Cluster expansion of a lattice gas on the breathing square lattice: how to share the energy among clusters

The infinite breathing square lattice has sites (0,0), (3,0), (0,3), (3,3), repeated with periods (7,0) and (0,7), with metric R² = x² + y². Each site has an occupation n = 0 or 1, and H = Σ V nᵢnⱼ + Σ W nᵢnⱼnₖ − Σ μ nᵢ, counting each pair once, with couplings labelled by symmetry class. W₁ acts on every image of the right triangle (0,0), (3,0), (0,3) (1 per site). W₂ acts on every image of the right triangle (−4,0), (0,0), (0,3) (2 per site).

class | R² | example | pairs per site
1 | 9 | (0,0) to (3,0) | 1
2 | 16 | (−4,0) to (0,0) | 1

Bound the ground-state energy per site, E₀, for (V₁, V₂, W₁, W₂, μ) = (3, −1, 1, −1, 2), (20, 5, 6, −2, 52) and (8, 3, −2, 1, 19).

With spatial averages θ = ⟨n⟩, P = ⟨nᵢnⱼ⟩ and T = ⟨nᵢnⱼnₖ⟩, the energy per site is E = V₁P₁ + V₂P₂ + W₁T₁ + 2W₂T₂ − μθ. If a cluster's energy ε averages to E over its symmetry images, then E₀ ≥ min ε. Equal shares divide each coefficient by the number of such terms in the cluster. Optimized shares, from a linear program, move weight between terms that are congruent under the lattice's symmetries. Consistent marginals also allow differences of congruent products that are not in H, which average to zero too. Every bound is checked exactly on all states. The clusters need not be nested, and a site's letter also stands for its value.

sites | cluster | terms in θ, P₁, P₂, T₁, T₂ | states up to symmetry
5 | a (0,−4), b (−4,0), c (0,0), d (3,0), e (0,3) | 5, 2, 2, 1, 2 | 20
8 | a (−4,0), b (0,0), c (3,0), d (7,0), e (−4,3), f (0,3), g (3,3), k (7,3) | 8, 6, 4, 4, 8 | 76
9 | a (−4,−4), b (0,−4), c (3,−4), d (−4,0), e (0,0), f (3,0), g (−4,3), k (0,3), l (3,3) | 9, 6, 6, 4, 8 | 288
12 | a (0,−4), b (3,−4), c (−4,0), d (0,0), e (3,0), f (7,0), g (−4,3), k (0,3), l (3,3), m (7,3), o (0,7), p (3,7) | 12, 8, 8, 4, 16 | 570

The 5-site cluster can be checked by hand. The table below lists its states up to symmetry, with their sums of the terms in θ, P₁, P₂, T₁, T₂, and their energies.
For (3, −1, 1, −1, 2), equal shares for (θ, P₁, P₂, T₁, T₂) are (−2/5, 3/2, −1/2, 1, −1), which gives ε₁ ≥ −11/5. Adding −(13/30)(d + e) + (13/30)(a + b), which averages to 0, gives ε₁′ ≥ −5/3.
For (20, 5, 6, −2, 52), equal shares are (−52/5, 10, 5/2, 6, −2), which gives ε₂ ≥ −208/5. Adding −(14/15)(d + e) − (209/15)c + (79/10)(a + b), which averages to 0, gives ε₂′ ≥ −83/3.
For (8, 3, −2, 1, 19), equal shares are (−19/5, 4, 3/2, −2, 1), which gives ε₃ ≥ −76/5. Adding (19/30)(d + e) − (83/15)c + (32/15)(a + b), which averages to 0, gives ε₃′ ≥ −29/3.

abcde | sums of its terms | 10ε₁ | 30ε₁′ | 10ε₂ | 6ε₂′ | 10ε₃ | 6ε₃′
00000 | 0, 0, 0, 0, 0 | 0 | 0 | 0 | 0 | 0 | 0
00001 | 1, 0, 0, 0, 0 | −4 | −25 | −104 | −68 | −38 | −19
00011 | 2, 0, 0, 0, 0 | −8 | −50 | −208 | −136 | −76 | −38
00100 | 1, 0, 0, 0, 0 | −4 | −12 | −104 | −146 | −38 | −56
00101 | 2, 1, 0, 0, 0 | 7 | 8 | −108 | −154 | −36 | −51
00111 | 3, 2, 0, 1, 0 | 28 | 58 | −52 | −126 | −54 | −58
01000 | 1, 0, 0, 0, 0 | −4 | 1 | −104 | −15 | −38 | −10
01001 | 2, 0, 0, 0, 0 | −8 | −24 | −208 | −83 | −76 | −29
01010 | 2, 0, 0, 0, 0 | −8 | −24 | −208 | −83 | −76 | −29
01011 | 3, 0, 0, 0, 0 | −12 | −49 | −312 | −151 | −114 | −48
01100 | 2, 0, 1, 0, 0 | −13 | −26 | −183 | −146 | −61 | −57
01101 | 3, 1, 1, 0, 1 | −12 | −36 | −207 | −166 | −49 | −46
01110 | 3, 1, 1, 0, 0 | −2 | −6 | −187 | −154 | −59 | −52
01111 | 4, 2, 1, 1, 1 | 9 | 14 | −151 | −138 | −67 | −53
11000 | 2, 0, 0, 0, 0 | −8 | 2 | −208 | −30 | −76 | −20
11001 | 3, 0, 0, 0, 0 | −12 | −23 | −312 | −98 | −114 | −39
11011 | 4, 0, 0, 0, 0 | −16 | −48 | −416 | −166 | −152 | −58
11100 | 3, 0, 2, 0, 0 | −22 | −40 | −262 | −146 | −84 | −58
11101 | 4, 1, 2, 0, 1 | −21 | −50 | −286 | −166 | −72 | −47
11111 | 5, 2, 2, 1, 2 | −10 | −30 | −250 | −150 | −80 | −48

For (3, −1, 1, −1, 2), take particles only where x + y ≡ 0 mod 2 (8-site cell). Its moments (θ, P₁, P₂, T₁, T₂) are (1/2, 0, 1/2, 0, 0), so E₀ ≤ −3/2. The table gives a lowest state of each cluster under equal shares, and its lower bounds. Gaps, in brackets, are relative to the ordering energy (a uniformly random configuration’s energy minus this one’s), −5/8 + 3/2 = 7/8. Consistent marginals gain nothing over optimized shares on these clusters. An entry “same” repeats the bound to its left.

sites | lowest state | equal | optimized
5 | 11100 | −11/5 (80%) | −5/3 (19%)
8 | 00111011 | −7/4 (29%) | −3/2
9 | 111111110 | −91/36 (117%) | −3/2
12 | 010011110010 | −3/2 | same

So E₀ = −3/2. On 5 sites equal shares pick 11100, which, averaged over the cluster's symmetries, gives ⟨a⟩ = 1 but ⟨d⟩ = 0, although these are congruent.

For (20, 5, 6, −2, 52), take vacancies only where x − y ≡ 3, 4 mod 14 (8-site cell). Its moments are (3/4, 1/2, 1/2, 1/4, 1/2), so E₀ ≤ −27. Gaps, in brackets, are relative to the ordering energy, −39/2 + 27 = 15/2. Consistent marginals gain nothing over optimized shares on these clusters.

sites | lowest state | equal | optimized
5 | 11011 | −208/5 (195%) | −83/3 (8.9%)
8 | 10111101 | −185/6 (51%) | −27
9 | 111101110 | −283/9 (59%) | −27
12 | 111011110111 | −191/6 (64%) | −27

So E₀ = −27. On 5 sites equal shares pick 11011, which gives ⟨c⟩ = 0 but ⟨d⟩ = 1.

For (8, 3, −2, 1, 19), take particles only where x + y ≡ 3 mod 7 (4-site cell). Its moments are (1/2, 0, 0, 0, 0), so E₀ ≤ −19/2. Gaps, in brackets, are relative to the ordering energy, −27/4 + 19/2 = 11/4. Consistent marginals gain nothing over optimized shares on these clusters.

sites | lowest state | equal | optimized
5 | 11011 | −76/5 (207%) | −29/3 (6.1%)
8 | 10111101 | −115/12 (3.0%) | −19/2
9 | 101010101 | −95/9 (38%) | −19/2
12 | 111011110111 | −59/6 (12%) | −19/2

So E₀ = −19/2.

The linear programs for the two largest clusters took 0.1 s on 9 sites and 0.2 s on 12 sites.